Band minimum with Raman-type spin–orbit coupling, in an oblique lattice with plane group p1

A spin-½ particle in the infinite plane has H = p² + 0.8 p₁σy + 0.3 σz + V, where p₁ and p₂ are the components of −i∇ along ∇x and across it (on the side of ∇y), and

V = 0.3 C₁ − 0.3 C₂ + 0.3 C₃
C₁ = sin x
C₂ = cos y
C₃ = cos(x + y)

The coordinates are the phases bᵢ·r of the cell's reciprocal basis, so ∇² = ∂x² + 0.5∂x∂y + 2∂y², with energies in units of ħ²b₁²/2m. Reciprocal vectors G = (h, j) have integer entries, and |G|² = h² + 0.5hj + 2j². Bound its least energy E₁ over all Bloch vectors. Γ is the point k = 0.

Bounds are rounded outwards (lower ones down, upper ones up), and squared distances are rounded up. Percentages come from the printed numbers.

Term by term V ≥ −(0.3×1 + 0.3×1 + 0.3×1) = −0.9, and subdividing the cell proves V ≥ v = −0.78. First bound E₀, the least energy of p² + V, whose eigenfunction is positive and so fully symmetric.

function | t = p² | mean square
f₁ = 1 | 0 | 1
f₂ = sin x | 1 | 1/2
f₃ = cos y | 2 | 1/2
f₄ = sin y | 2 | 1/2
f₅ = sin(x − y) | 2.5 | 1/2
f₆ = cos(x + y) | 3.5 | 1/2
f₇ = sin(x + y) | 3.5 | 1/2
f₈ = cos 2x | 4 | 1/2
f₉ = sin(2x + y) | 7 | 1/2

C₁f₁ = f₂
C₂f₁ = f₃
C₃f₁ = f₆
Vf₁ = 0.3 f₂ − 0.3 f₃ + 0.3 f₆
C₁f₂ = (1/2) f₁ − (1/2) f₈
C₂f₂ = (1/2) f₅ + (1/2) f₇
C₃f₂ = −(1/2) f₄ + (1/2) f₉
Vf₂ = 0.15 f₁ − 0.15 f₄ − 0.15 f₅ − 0.15 f₇ − 0.15 f₈ + 0.15 f₉

Orthogonal to f₁ and f₂, p² + V ≥ t + v ≥ 1 − 0.78 = 0.22. So E = −0.094 is a lower bound if the Schur complement of p² + V − E on f₁ and f₂ is nonnegative. Each other function lowers that by at most the product of its couplings over t + v − E, which leaves [[a, b], [b, c]], with
a = 0.094 − 0.045/1.314 − 0.045/2.814 ≥ 0.0437
c = 0.547 − 0.01125/1.314 − 0.01125/1.814 − 0.01125/2.814 − 0.01125/3.314 − 0.01125/6.314 ≥ 0.523
b = 0.15
As a > 0 and ac ≥ b², E₀ ≥ −0.094. From above, f₁ + u f₂ has energy (0.3 u + 0.5 u²)/(1 + 0.5 u²), and u = −0.29 gives E₀ ≤ −0.043. More functions give −0.0792 ≤ E₀ ≤ −0.0791.

Without V the least energy is min [p² − √(0.64 p² + 0.09)] = −0.300625, so E₁ ≥ −1.081. Multiplying the minimizing spinor plane wave by that eigenfunction gives E₁ ≤ E₀ − 0.300625 ≤ −0.379. Completing squares, H = (p₁ + 0.4σy)² + p₂² − 0.16 + 0.3σz + V. A gauge field, even a matrix one, can't bring the kinetic energy below that of the spinor's modulus, so this diamagnetic inequality gives E₁ ≥ E₀ − 0.16 − 0.3 ≥ −0.540. Or give a share s of p² to the spin terms and the rest to V, and add the two parts' least energies. These rows include the best of s = 0.1, 0.2, …, 0.9:

s | spin part ≥ | lattice part ≥ | E₁ ≥
0.4 | −0.457 | −0.129 | −0.586
0.6 | −0.352 | −0.185 | −0.537
0.8 | −0.313 | −0.305 | −0.618

The zone is a polygon with corners (19/31, −14/31), (12/31, 14/31), (12/31, −17/31), (−12/31, 17/31), (−12/31, −14/31) and (−19/31, 14/31). Keep 78 spinor waves, and use H ≥ p² − 0.8 |p| − 1.08 on the rest, with |p| ≥ |G| − max |k|, in a Schur complement at energy 0.7, to get a lower matrix. Cut the domain into cells, and let μ be the lower matrix's least eigenvalue at k, which is at most the lowest band there. For any point c, μ − |k − c|² is concave in k, so its least value at the corners bounds the whole cell. With rounded entries, eight triangles give E₁ ≥ −0.514:

corners | μ there | c | squared distance to c | least difference
(0, 0), (−12/31, −14/31), (−19/31, 14/31) | −0.405, −0.085, −0.085 | (−0.33, 0) | 0.109, 0.425, 0.425 | −0.514
(0, 0), (−12/31, 17/31), (−19/31, 14/31) | −0.405, −0.085, −0.085 | (−0.13, 0.13) | 0.043, 0.363, 0.363 | −0.448
(7/62, 3/62), (−12/31, 17/31), (0, 0) | −0.402, −0.085, −0.405 | (−0.08, 0.14) | 0.046, 0.366, 0.040 | −0.451
(7/62, 3/62), (12/31, 14/31), (−12/31, 17/31) | −0.402, −0.085, −0.085 | (0, 0.18) | 0.040, 0.350, 0.350 | −0.442
(19/31, −14/31), (−12/31, −14/31), (0, 0) | −0.085, −0.085, −0.405 | (0.05, −0.19) | 0.381, 0.386, 0.070 | −0.475
(19/31, −14/31), (7/62, 3/62), (0, 0) | −0.085, −0.402, −0.405 | (0.17, −0.1) | 0.366, 0.044, 0.041 | −0.451
(19/31, −14/31), (12/31, −17/31), (−12/31, −14/31) | −0.085, −0.085, −0.085 | (0.11, −0.45) | 0.253, 0.083, 0.248 | −0.338
(19/31, −14/31), (12/31, 14/31), (7/62, 3/62) | −0.085, −0.085, −0.402 | (0.41, 0) | 0.404, 0.404, 0.086 | −0.489

Ritz's value at about (−0.273, 0), found by the bisection below, gives E₁ ≤ −0.407235. The slack is the distance to the best upper bound, as a share of E₀ − E₁ ≈ 0.328. Now bisect the worst cell repeatedly, each half keeping its parent's bound if that is better. Here the corner values and distances aren't rounded.

method | E₁ ≥ | slack | time
diamagnetic | −0.540 | 40% | –
sharing, s = 0.6 | −0.537 | 40% | –
four triangles | −0.730 | 98% | 15 ms
eight triangles | −0.511 | 32% | 43 ms
30 triangles | −0.424 | 5.1% | 0.2 s
120 triangles | −0.40803 | 0.24% | 1.1 s
500 triangles | −0.407237 | 0.00061% | 5.3 s

So −0.407237 ≤ E₁ ≤ −0.407235. At Γ the band is at least −0.4041, so the minimum isn't there. The spin terms gain between 1.09 and 1.10 times what they do without V. At other couplings:

spin–orbit terms times | E₀ − E₁ | without V | a near-best k
0.5 | [0.304, 0.305] | 0.300 | (0, 0)
1 | [0.328, 0.329] | 0.301 | (−0.27, 0)
1.5 | [0.480, 0.481] | 0.423 | (−0.50, 0)